Ground-space overlaps and the gap of a 5-state chain with a matrix-product ground state

On an infinite chain with the states |0⟩, |1⟩, |2⟩, |3⟩, |4⟩, Ω has amplitudes ⋯A(s₁)A(s₂)⋯, where
A(0) = [[1,0,0], [0,3,0], [0,0,−1]]
A(1) = [[2,0,0], [0,1,0], [0,0,2]]
A(2) = [[0,1,0], [0,0,−2], [1,0,0]]
A(3) = [[0,2,0], [0,0,3], [1,0,0]]
A(4) = [[0,0,1], [2,0,0], [0,1,0]]
In H = Σhᵢ, each h projects 2 adjacent sites on the kernel of their density matrix in Ω. Bound the bulk gap Δ.

All bounds are rounded outwards (lower ones down, upper ones up). Percentages come from the printed bounds.

The entries of A(s₁)A(s₂) give the 2-site states that occur in Ω:
(1,1): |00⟩ + 2|01⟩ + 2|10⟩ + 4|11⟩ + 2|24⟩ + 4|34⟩ + |42⟩ + |43⟩
(1,2): |02⟩ + 2|03⟩ + 2|12⟩ + 4|13⟩ + 3|20⟩ + |21⟩ + 6|30⟩ + 2|31⟩ + |44⟩
(1,3): |04⟩ + 2|14⟩ − 2|22⟩ + 3|23⟩ − 4|32⟩ + 6|33⟩ − |40⟩ + 2|41⟩
(2,1): 6|04⟩ + 2|14⟩ − 2|22⟩ − 2|23⟩ + 3|32⟩ + 3|33⟩ + 2|40⟩ + 4|41⟩
(2,2): 9|00⟩ + 3|01⟩ + 3|10⟩ + |11⟩ − 2|24⟩ + 3|34⟩ + 2|42⟩ + 4|43⟩
(2,3): −6|02⟩ + 9|03⟩ − 2|12⟩ + 3|13⟩ + 2|20⟩ − 4|21⟩ − 3|30⟩ + 6|31⟩ + 2|44⟩
(3,1): −|02⟩ − |03⟩ + 2|12⟩ + 2|13⟩ + |20⟩ + 2|21⟩ + |30⟩ + 2|31⟩ + 2|44⟩
(3,2): −|04⟩ + 2|14⟩ + |22⟩ + 2|23⟩ + |32⟩ + 2|33⟩ + 3|40⟩ + |41⟩
(3,3): |00⟩ − 2|01⟩ − 2|10⟩ + 4|11⟩ + |24⟩ + |34⟩ − 2|42⟩ + 3|43⟩
They span 9 of 25 dimensions. Products of length 2 span all 3×3 matrices and 3 sites have exactly 9 zero-energy states. So on any longer stretch those differ only by their end indices, and Ω is the infinite chain's only one.

Lower bounds. Let εₘ be the least nonzero level of m consecutive terms with open ends. Terms more than 1 apart commute, so their products are ≥ 0, and ‖h‖ ≤ 1. Squaring the block and adding its translates, as Knabe did, then gives Δ ≥ (mεₘ − 1)/(m − 1), which no length below makes positive. A semidefinite program also finds a γ for which H² − γH splits into positive m-term pieces and positive distant products, so Δ ≥ γ.
m | largest matrix | εₘ ≥ | unknowns in the program | γ | seconds
2 | 42 | 0.1486 | 51 | fails (≈ −0.42) | 0.06
3 | 209 | 0.1478 | 2301 | 0.0628 | 6

The transfer map E(X) = ΣA(s)XA(s)ᵀ is [[5,5,1], [4,10,13], [2,1,5]] on X₁₁,X₂₂,X₃₃ and [[5,4,2], [2,−1,1], [3,1,3]] on X₁₂,X₂₃,X₃₁ (likewise transposed). From (x³ − 7x² − 8x + 22)²(x³ − 20x² + 90x − 199) = 0 its top eigenvalue is λ = 14.84, with left eigenvector L = diag(1, 1.451, 2.018) and right R = diag(1, 1.889, 0.3952). The next in modulus is 7.67, so the correlation length is 1.52.

Inner products of n-site ground states are entries of Eⁿ, here block by block:
E²: [[47,76,75], [86,133,199], [24,25,40]]; [[39,18,20], [11,10,6], [26,14,16]]
E³: [[689,1070,1410], [1360,1959,2810], [300,410,549]]; [[291,158,156], [93,40,50], [206,106,114]]
They fix δ = ‖G_XY G_YZ − G_XYZ‖, where G projects on the zero-energy states of adjacent stretches X, Y, Z. Following Fannes, Nachtergaele and Werner, cover the chain by blocks XY of m terms, s = |X| = |Z| sites apart. Each is at least εₘ(1 − G), and those projectors add up to an operator with gap at least 1 − 2δ. Averaging over the s placements gives Δ ≥ (s/m)εₘ(1 − 2δ):
2+1+2 sites: δ ≤ 0.706, no bound
2+2+2 sites: δ ≤ 0.351, Δ ≥ (2/3)·0.1478·0.298 ≥ 0.0293
Nachtergaele's martingale method instead sorts an excitation by the leftmost site Z at which it leaves the ground space. If YZ has n sites and m terms, X is infinite and δ√n < 1, then Δ ≥ εₘ(1 − δ√n)²/m:
∞+2+1 sites: δ ≤ 0.339, δ√3 ≤ 0.588, Δ ≥ 0.1486·0.412²/2 ≥ 0.0126
∞+3+1 sites: δ ≤ 0.176, δ√4 ≤ 0.352, Δ ≥ 0.1478·0.648²/3 ≥ 0.0206

One site has density matrix [[0.393,0.128,0,0,0], [0.128,0.147,0,0,0], [0,0,0.092,0.035,0], [0,0,0.035,0.219,0], [0,0,0,0,0.149]]. A single mode Σₓe^(ikx)(Oₓ − ⟨O⟩)Ω is orthogonal to Ω, so Δ is at most its energy f/S, where f and S are the Fourier sums over all x of ⟨O₀†HOₓ⟩ and of the connected Cₓ = ⟨O₀†Oₓ⟩. Cₓ and S come from unrounded values. The 9 best distinct bounds from the |s⟩⟨t|, with k the best multiple of π/2 or π/3 for each O:
O | ⟨O⟩ | C₀, C₁, C₂ | f | k | S | Δ ≤
|0⟩⟨0| | 0.393 | 0.239, 0.0695, 0.0123 | 0.261 + 0.0690 cos k | 0 | 0.400 | 0.825
|0⟩⟨1| | 0.128 | 0.131, 0.0155, 0.00307 | 0.147 − 0.0137 cos k | 0 | 0.168 | 0.794
|0⟩⟨2| | 0 | 0.0921, −0.00324, −0.00735 | 0.08990 − 0.01873 cos k | π/3 | 0.1030 | 0.782
|0⟩⟨3| | 0 | 0.219, 0.00517, 0.0243 | 0.19688 − 0.041141 cos k | 0 | 0.31400 | 0.496
|0⟩⟨4| | 0 | 0.149, 0.00558, 0.0197 | 0.1357 − 0.03040 cos k | 0 | 0.2282 | 0.462
|3⟩⟨0| | 0 | 0.393, 0.00517, 0.0243 | 0.3260 − 0.1048 cos k | 0 | 0.4881 | 0.454
|3⟩⟨1| | 0 | 0.147, 0.0335, 0.0162 | 0.16834 + 0.0087820 cos k | 0 | 0.28294 | 0.627
|3⟩⟨4| | 0 | 0.149, 0.0393, 0.0134 | 0.161 + 0.0161 cos k | 0 | 0.281 | 0.631
|4⟩⟨0| | 0 | 0.393, 0.00558, 0.0197 | 0.428 − 0.0337 cos k | 0 | 0.472 | 0.836
Optimizing a plane wave of one tensor that replaces the A's on 1, 2, 3 sites (36, 180, 900 parameters, 6 s) gives Δ ≤ 0.103, 0.0945, 0.0937 at k = 0.

So 0.0628 ≤ Δ ≤ 0.0937, a width of 33% of the upper bound. Overlapping blocks reach 31% of the upper bound, and the martingale method 22%.